Shooting with a truncated series for a quadratic-plus-quartic potential on the line

(a) A particle on the line has H = −d²/dx² + V with V = 4x⁴ + 9x² (ħ²/2m = 1). E₀ is its lowest energy. Enclose E₀ with a few terms of a Taylor series.
(b) E₀ is its lowest energy among odd states. The rest is as in (a).

Bounds are rounded outwards (lower ones down, upper ones up). Gaps and percentages come from the rounded numbers as printed.

(a) The ground state has no node, so work among even states. By symmetry all formulas are written for x > 0.

Solve (H − E)Pφ = 0 by a series P = Σcₙxⁿ with c₀ = 1, and cut it off, leaving (H − E)Pφ = Rφ. If P > 0 and R ≥ 0, Barta's inequality gives E₀ ≥ E. If R ≤ 0 up to a first zero of P, then Pφ cut off there is a trial state, and E₀ ≤ E.

With E = 13/4 and φ = e^(−3x²/2), n(n − 1)cₙ = (6n − 49/4)cₙ₋₂ + 4cₙ₋₆. So c₂ = (−1/4)/2 = −1/8, c₄ = (−47/32)/12 = −47/384 and c₆ = (−4465/1536 + 4)/30 = 1679/46080. Stopping there,
  P = 1679x⁶/46080 − 47x⁴/384 − x²/8 + 1 = (x² − 3)²(1679x²/46080 + 739/7680) + 637x²/5120 + 343/2560 > 0
  R = 1679x¹⁰/11520 − 47x⁸/96 + 147937x⁶/184320 = (1679/11520)x⁶(x² − 2)² + 269x⁸/2880 + 40481x⁶/184320 ≥ 0
so E₀ ≥ 13/4 = 3.25.

With E = 10/3 and φ = e^(−3x²/2), n(n − 1)cₙ = (6n − 37/3)cₙ₋₂ + 4cₙ₋₆. So c₂ = (−1/3)/2 = −1/6, c₄ = (−35/18)/12 = −35/216 and c₆ = (−2485/648 + 4)/30 = 107/19440. Stopping there,
  P(2) = 1 − 2/3 − 70/27 + 428/1215 < 0
  −R = −107x¹⁰/4860 + 35x⁸/54 + 27431x⁶/58320 = x⁸(35/54 − 107x²/4860) + 27431x⁶/58320 ≥ 0 up to x = 2
so E₀ ≤ 10/3 < 3.334.

So 3.250 ≤ E₀ ≤ 3.334, a gap of 2.6% of the zero-point energy. Numerically (uncertified) E₀ ≈ 3.2758. On the same scale the lower bound misses it by 0.79%, and the upper by 1.8%.

(b) Writing ψ = xf(|x|) makes f a radial function in 3 dimensions, with ∇²f = f″ + 2f′/x and weight x². Below, x stands for |x|.

With E = 10 and φ = e^(−3x²/2), n(n + 1)cₙ = (6n − 13)cₙ₋₂ + 4cₙ₋₆. So c₂ = (−1)/6 = −1/6, c₄ = (−11/6)/20 = −11/120 and c₆ = (−253/120 + 4)/42 = 227/5040. Stopping there,
  P = 227x⁶/5040 − 11x⁴/120 − x²/6 + 1 = (x² − 3)²(227x²/5040 + 1/9) + 17x⁴/252 + 53x²/560 > 0
  R = 227x¹⁰/1260 − 11x⁸/30 + 131x⁶/144 = (227/1260)x⁶(x² − 231/227)² + 118193x⁶/163440 ≥ 0
so E₀ ≥ 10.

With E = 31/3 and φ = e^(−9x²/4), n(n + 1)cₙ = (9n − 89/6)cₙ₋₂ − (45/4)cₙ₋₄ + 4cₙ₋₆. So c₂ = (19/6)/6 = 19/36, c₄ = (2413/216 − 45/4)/20 = −17/4320 and c₆ = (−799/5184 − 95/16 + 4)/42 = −1549/31104. Stopping there,
  P(3) = 1 + 19/4 − 51/160 − 4647/128 < 0
  −R = 1549x¹⁰/7776 − 37637x⁸/69120 + 129061x⁶/186624 = (1549/7776)x⁶(x² − 3/2)² + 11009x⁸/207360 + 45415x⁶/186624 ≥ 0 up to x = 3
so E₀ ≤ 31/3 < 10.334.

So 10.000 ≤ E₀ ≤ 10.334, a gap of 3.3% of the height above the bottom of the well. Numerically (uncertified) E₀ ≈ 10.2745. On the same scale the lower bound misses it by 2.7%, and the upper by 0.58%.